Rotating before bounding: the Majorana–Hubbard model on a graph of six sites and seven bonds

The γᵢ are Hermitian, with γᵢγⱼ + γⱼγᵢ = 2δᵢⱼ, and act on 8 states, of both fermion parities. A string is a Hermitian product such as iγ₁γ₂, and squares to 1. Enclose the lowest eigenvalue E₀ of
  (a) H = −iγ₁γ₂ − iγ₁γ₃ − iγ₂γ₃ + 3iγ₃γ₄ + 3iγ₃γ₅ + 3iγ₄γ₆ + 3iγ₅γ₆ + 3γ₃γ₄γ₅γ₆
  (b) H = iγ₁γ₂ + 3iγ₁γ₃ + 3iγ₂γ₃ − 2iγ₃γ₄ − 2iγ₃γ₅ − 2iγ₄γ₆ − 2iγ₅γ₆ + γ₃γ₄γ₅γ₆

Bounds, including intermediate ones, are rounded outwards (lower ones down, upper ones up). Percentages come from the rounded numbers as printed.

(a) A sum Σ aP of mutually anticommuting strings squares to Σ a², so it is at least −√(Σ a²). Splitting the terms into such groups,
  −iγ₁γ₃ − iγ₂γ₃ + 3iγ₃γ₄ + 3iγ₃γ₅ ≥ −√(1 + 1 + 9 + 9) = −2√5
  3iγ₄γ₆ + 3iγ₅γ₆ ≥ −√(9 + 9) = −3√2
  −iγ₁γ₂ + 3γ₃γ₄γ₅γ₆ ≥ −4 (term by term)
and E₀ ≥ −4 − 3√2 − 2√5 ≥ −12.7148.

A unitary U = exp(iθG/2) keeps the spectrum but changes this bound, so G and θ can be chosen to improve it. A string P that anticommutes with G becomes U†PU = cP + i·sPG, where c = cos θ and s = sin θ. G = iγ₃γ₆ with c = 0.6, s = 0.8 sends
  −iγ₁γ₃ → −(3i/5)γ₁γ₃ + (4i/5)γ₁γ₆, −iγ₂γ₃ → −(3i/5)γ₂γ₃ + (4i/5)γ₂γ₆, 3iγ₃γ₄ → (9i/5)γ₃γ₄ + (12i/5)γ₄γ₆, 3iγ₃γ₅ → (9i/5)γ₃γ₅ + (12i/5)γ₅γ₆, 3iγ₄γ₆ → (9i/5)γ₄γ₆ − (12i/5)γ₃γ₄, 3iγ₅γ₆ → (9i/5)γ₅γ₆ − (12i/5)γ₃γ₅
and gives H′ = −iγ₁γ₂ − (3i/5)γ₁γ₃ + (4i/5)γ₁γ₆ − (3i/5)γ₂γ₃ + (4i/5)γ₂γ₆ − (3i/5)γ₃γ₄ + (21i/5)γ₄γ₆ − (3i/5)γ₃γ₅ + (21i/5)γ₅γ₆ + 3γ₃γ₄γ₅γ₆.

Grouping again,
  −iγ₁γ₂ ≥ −1
  −(3i/5)γ₁γ₃ − (3i/5)γ₂γ₃ + 3γ₃γ₄γ₅γ₆ ≥ −3.118
  −(3i/5)γ₃γ₄ − (3i/5)γ₃γ₅ ≥ −0.849
  (4i/5)γ₁γ₆ + (4i/5)γ₂γ₆ + (21i/5)γ₄γ₆ + (21i/5)γ₅γ₆ ≥ −6.047
so E₀ ≥ −11.014.

For an upper bound, use the original H and take the state with iγ₁γ₂ = 1, iγ₃γ₄ = iγ₅γ₆ = −1. Only products of the fixed strings have nonzero means, so ⟨iγ₁γ₃⟩ = ⟨iγ₂γ₃⟩ = ⟨iγ₃γ₅⟩ = ⟨iγ₄γ₆⟩ = 0, ⟨γ₃γ₄γ₅γ₆⟩ = −1. This gives ⟨H⟩ = −1 + 3·(−1) + 3·(−1) + 3·(−1) = −10.

Hence −11.014 ≤ E₀ ≤ −10, a gap of 10% of the trial energy's depth below the spectrum's mean (at 0). Numerically (uncertified) E₀ ≈ −10.1724, so the lower bound has 83% of the slack.

(b) Grouping the terms,
  3iγ₁γ₃ + 3iγ₂γ₃ − 2iγ₃γ₄ − 2iγ₃γ₅ ≥ −√(9 + 9 + 4 + 4) = −√26
  −2iγ₄γ₆ − 2iγ₅γ₆ ≥ −√(4 + 4) = −2√2
  iγ₁γ₂ + γ₃γ₄γ₅γ₆ ≥ −2 (term by term)
and E₀ ≥ −2 − 2√2 − √26 ≥ −9.9275.

G = iγ₃γ₆ with c = 0.6, s = 0.8 sends
  3iγ₁γ₃ → (9i/5)γ₁γ₃ − (12i/5)γ₁γ₆, 3iγ₂γ₃ → (9i/5)γ₂γ₃ − (12i/5)γ₂γ₆, −2iγ₃γ₄ → −(6i/5)γ₃γ₄ − (8i/5)γ₄γ₆, −2iγ₃γ₅ → −(6i/5)γ₃γ₅ − (8i/5)γ₅γ₆, −2iγ₄γ₆ → −(6i/5)γ₄γ₆ + (8i/5)γ₃γ₄, −2iγ₅γ₆ → −(6i/5)γ₅γ₆ + (8i/5)γ₃γ₅
and gives H′ = iγ₁γ₂ + (9i/5)γ₁γ₃ − (12i/5)γ₁γ₆ + (9i/5)γ₂γ₃ − (12i/5)γ₂γ₆ + (2i/5)γ₃γ₄ − (14i/5)γ₄γ₆ + (2i/5)γ₃γ₅ − (14i/5)γ₅γ₆ + γ₃γ₄γ₅γ₆.
G = iγ₁γ₃ with c = 0.6, s = −0.8 sends
  iγ₁γ₂ → (3i/5)γ₁γ₂ − (4i/5)γ₂γ₃, −(12i/5)γ₁γ₆ → −(36i/25)γ₁γ₆ − (48i/25)γ₃γ₆, (9i/5)γ₂γ₃ → (27i/25)γ₂γ₃ + (36i/25)γ₁γ₂, (2i/5)γ₃γ₄ → (6i/25)γ₃γ₄ − (8i/25)γ₁γ₄, (2i/5)γ₃γ₅ → (6i/25)γ₃γ₅ − (8i/25)γ₁γ₅, γ₃γ₄γ₅γ₆ → 0.6γ₃γ₄γ₅γ₆ − 0.8γ₁γ₄γ₅γ₆
and gives H″ = (51i/25)γ₁γ₂ + (7i/25)γ₂γ₃ + (9i/5)γ₁γ₃ − (36i/25)γ₁γ₆ − (48i/25)γ₃γ₆ − (12i/5)γ₂γ₆ + (6i/25)γ₃γ₄ − (8i/25)γ₁γ₄ − (14i/5)γ₄γ₆ + (6i/25)γ₃γ₅ − (8i/25)γ₁γ₅ − (14i/5)γ₅γ₆ + 0.6γ₃γ₄γ₅γ₆ − 0.8γ₁γ₄γ₅γ₆.
G = iγ₁γ₃ with c = 0.96, s = −0.28 sends
  (51i/25)γ₁γ₂ → (1224i/625)γ₁γ₂ − (357i/625)γ₂γ₃, (7i/25)γ₂γ₃ → (168i/625)γ₂γ₃ + (49i/625)γ₁γ₂, −(36i/25)γ₁γ₆ → −(864i/625)γ₁γ₆ − (252i/625)γ₃γ₆, −(48i/25)γ₃γ₆ → −(1152i/625)γ₃γ₆ + (336i/625)γ₁γ₆, (6i/25)γ₃γ₄ → (144i/625)γ₃γ₄ − (42i/625)γ₁γ₄, −(8i/25)γ₁γ₄ → −(192i/625)γ₁γ₄ − (56i/625)γ₃γ₄, (6i/25)γ₃γ₅ → (144i/625)γ₃γ₅ − (42i/625)γ₁γ₅, −(8i/25)γ₁γ₅ → −(192i/625)γ₁γ₅ − (56i/625)γ₃γ₅, 0.6γ₃γ₄γ₅γ₆ → 0.576γ₃γ₄γ₅γ₆ − 0.168γ₁γ₄γ₅γ₆, −0.8γ₁γ₄γ₅γ₆ → −0.768γ₁γ₄γ₅γ₆ − 0.224γ₃γ₄γ₅γ₆
and gives H‴ = (1273i/625)γ₁γ₂ − (189i/625)γ₂γ₃ + (9i/5)γ₁γ₃ − (528i/625)γ₁γ₆ − (1404i/625)γ₃γ₆ − (12i/5)γ₂γ₆ + (88i/625)γ₃γ₄ − (234i/625)γ₁γ₄ − (14i/5)γ₄γ₆ + (88i/625)γ₃γ₅ − (234i/625)γ₁γ₅ − (14i/5)γ₅γ₆ + 0.352γ₃γ₄γ₅γ₆ − 0.936γ₁γ₄γ₅γ₆.

Grouping again,
  (1273i/625)γ₁γ₂ + (9i/5)γ₁γ₃ − 0.936γ₁γ₄γ₅γ₆ ≥ −2.875
  −(189i/625)γ₂γ₃ + (88i/625)γ₃γ₄ + (88i/625)γ₃γ₅ ≥ −0.363
  −(234i/625)γ₁γ₄ − (234i/625)γ₁γ₅ + 0.352γ₃γ₄γ₅γ₆ ≥ −0.636
  −(528i/625)γ₁γ₆ − (12i/5)γ₂γ₆ − (1404i/625)γ₃γ₆ − (14i/5)γ₄γ₆ − (14i/5)γ₅γ₆ ≥ −5.216
so E₀ ≥ −9.09.

For an upper bound, use the original H and start from the state with iγ₁γ₂ = −1, iγ₃γ₄ = iγ₅γ₆ = 1. Apply U in turn for
  G = iγ₁γ₃, c₁ = 4/5, s₁ = −3/5
  G = iγ₂γ₃, c₂ = 4/5, s₂ = 3/5
Only products of the fixed strings have nonzero means in the starting state, so ⟨iγ₁γ₂⟩ = ⟨γ₃γ₄γ₅γ₆⟩ = −c₁c₂ = −16/25, ⟨iγ₁γ₃⟩ = −c₁s₂ = −12/25, ⟨iγ₂γ₃⟩ = s₁ = −3/5, ⟨iγ₃γ₄⟩ = c₁c₂ = 16/25, ⟨iγ₃γ₅⟩ = ⟨iγ₄γ₆⟩ = 0, ⟨iγ₅γ₆⟩ = 1. This gives ⟨H⟩ = −16/25 + 3·(−12/25) + 3·(−3/5) − 2·(16/25) − 2 − 16/25 = −39/5 = −7.8.

Hence −9.09 ≤ E₀ ≤ −7.8, a gap of 17% of the trial energy's depth below the spectrum's mean (at 0). Numerically E₀ ≈ −8.1758, so the lower bound has 71% of the slack.